A particle in a floor plan of 16 rectangles

· · · A · ·
B C · D E F
G H I J K L
M N · · · ·
· O P · · ·

The columns are 1, 2, 1, 1, 3 and 2 wide, and the rows, from the top, 1, 2, 2, 4 and 2 high. Bound the lowest eigenvalue λ of the continuum −∇² in the lettered region, with ψ = 0 on its walls. Is the five-point finite-difference eigenvalue a bound here?

Bounds are rounded outwards (lower ones down, upper ones up). Gaps and percentages come from the printed bounds.

Enlarging the region lowers λ, so the enclosing 10×11 box gives λ ≥ π²(1/100 + 1/121) ≥ 0.1802. Rounding it into a disc of the same area 57 also lowers it (Faber–Krahn), so λ ≥ 2.4048²π/57 ≥ 0.3187. Along a wall-to-wall chord of length ℓ, the kinetic energy is at least π²/ℓ² per unit probability. Summed over the axis-parallel chords through a point, 1/ℓ² is 1/100 + 1/100 = 1/50 in H; 1/100 + 1/64 = 41/1600 in G; 1/100 + 1/25 = 1/20 in J; 1/36 + 1/25 = 61/900 in D; 1/100 + 1/16 = 29/400 in K and L; 1/36 + 1/16 = 13/144 in E and F; and no less in A, B, C, I, M, N, O and P. So λ ≥ π²/50 ≥ 0.1973.

The inscribed 6×4 rectangle DEFJKL gives λ ≤ 13π²/144 ≤ 0.8911. A better trial state mixes the normalized ground states of three rectangles, each extended by zero: u₁ on DEFJKL (6×4, level 0.8911), u₂ on BCGHMN (3×8, level 1.251) and u₃ on GHIJKL (10×2, level 2.567). Where they overlap, (∫uᵢuⱼ, ∫∇uᵢ·∇uⱼ) is (0.439, 0.315) for u₁u₃; (0.179, 0.0455) for u₂u₃. These are rounded to the safe side, and ψ = 50u₁ + u₂ + 2u₃ has ∫ψ² ≥ 2593.516 and ∫|∇ψ|² ≤ 2302.451, so λ ≤ 0.8878.

Hersch's method gives each shared edge its own number p, and adds p∫ψ² over that edge to the energy on one side and −p∫ψ² on the other, which changes nothing in total. Each rectangle then separates into intervals with these Robin coefficients at their ends (∞ at walls), and λ is at least the lowest rectangle's level. The table gives each interval's two coefficients and its ground state, with rounded constants and coordinates measured within the rectangle, and adds up the exact levels, each rounded down.

rectangle | x ends: ground state | y ends: ground state | level ≥
A | (∞, ∞): sin(πx) | (−3.01, ∞): sinh(2.99(1−y)) | 9.869 − 8.970 = 0.899
B | (∞, −0.84): sin(0.682x) | (−0.2, ∞): sin(0.632(2−y)) | 0.464 + 0.399 = 0.863
C | (0.84, ∞): sin(1.11(2−x)) | (−0.72, ∞): sinh(0.600(2−y)) | 1.230 − 0.361 = 0.869
D | (∞, −0.69): sin(0.935x) | (−0.42, 3.01): sin(0.106(2−y) + 0.035) | 0.874 + 0.011 = 0.885
E | (0.69, 0.32): cos(0.503x − 0.94) | (−0.01, ∞): sin(0.779(2−y)) | 0.252 + 0.606 = 0.858
F | (−0.32, ∞): sin(0.501(2−x)) | (0, ∞): cos(πy/4) | 0.251 + 0.616 = 0.867
G | (∞, −0.74): sin(0.861x) | (0.11, 0.2): cos(0.382y − 0.28) | 0.740 + 0.145 = 0.885
H | (0.74, 0.16): cos(0.585x − 0.90) | (0.56, 0.72): cos(0.722y − 0.66) | 0.341 + 0.521 = 0.862
I | (−0.16, −1.03): cosh(1.27x − 0.13) | (∞, ∞): sin(πy/2) | −1.602 + 2.467 = 0.865
J | (1.03, −0.57): sinh(0.332x + 0.33) | (∞, 0.42): sin(0.987y) | −0.111 + 0.973 = 0.862
K | (0.57, 0.32): cos(0.484x − 0.87) | (∞, 0.01): sin(0.792y) | 0.234 + 0.626 = 0.860
L | (−0.32, ∞): sin(0.501(2−x)) | (∞, 0): sin(πy/4) | 0.251 + 0.616 = 0.867
M | (∞, −0.73): sin(0.876x) | (∞, −0.11): sin(0.307y) | 0.767 + 0.093 = 0.860
N | (0.73, ∞): sin(1.08(2−x)) | (0.86, −0.56): sinh(0.557y + 0.77) | 1.171 − 0.311 = 0.860
O | (∞, 1.48): sin(1.23x) | (∞, −0.86): sinh(0.790y) | 1.500 − 0.625 = 0.875
P | (−1.48, ∞): sinh(1.26(1−x)) | (∞, ∞): sin(πy/2) | −1.586 + 2.467 = 0.881

Hence λ ≥ 0.858, set by E. Subdividing tightens this. Each row below uses the optimal p on its grid for the lower bound, and Rayleigh–Ritz with piecewise biquadratic functions for the upper one. Graded parts grow as 1:3:5:… from both ends.

parts per side | numbers p | functions | lower | upper | gap/upper | time
1 | 19 | 39 | 0.862 | 0.880 | 2.0% | 10 ms
2 equal | 102 | 205 | 0.8660 | 0.8738 | 0.89% | 30 ms
4 equal | 460 | 921 | 0.8694 | 0.8729 | 0.40% | 40 ms
8 equal | 1944 | 3889 | 0.8711 | 0.8726 | 0.17% | 0.2 s
8 graded | 1944 | 3889 | 0.87173 | 0.87242 | 0.079% | 0.2 s
16 graded | 7984 | 15969 | 0.87219 | 0.87239 | 0.023% | 0.9 s

The certificate's 0.858 closes 97% of the gap between Faber–Krahn's 0.3187 and the upper bound 0.87239.

On a box, the five-point Laplacian always underestimates λ. On this region it gives, in floating point:

spacing | inner points | eigenvalue | verdict
1/2 | 181 | 0.86758 | too low
1/3 | 442 | 0.87104 | too low
1/4 | 817 | 0.87202 | too low
1/6 | 1909 | 0.87253 | too high
1/8 | 3457 | 0.87262 | too high
1/12 | 7921 | 0.87261 | too high
1/16 | 14209 | 0.87257 | too high

It errs on both sides, so it is no bound of either kind.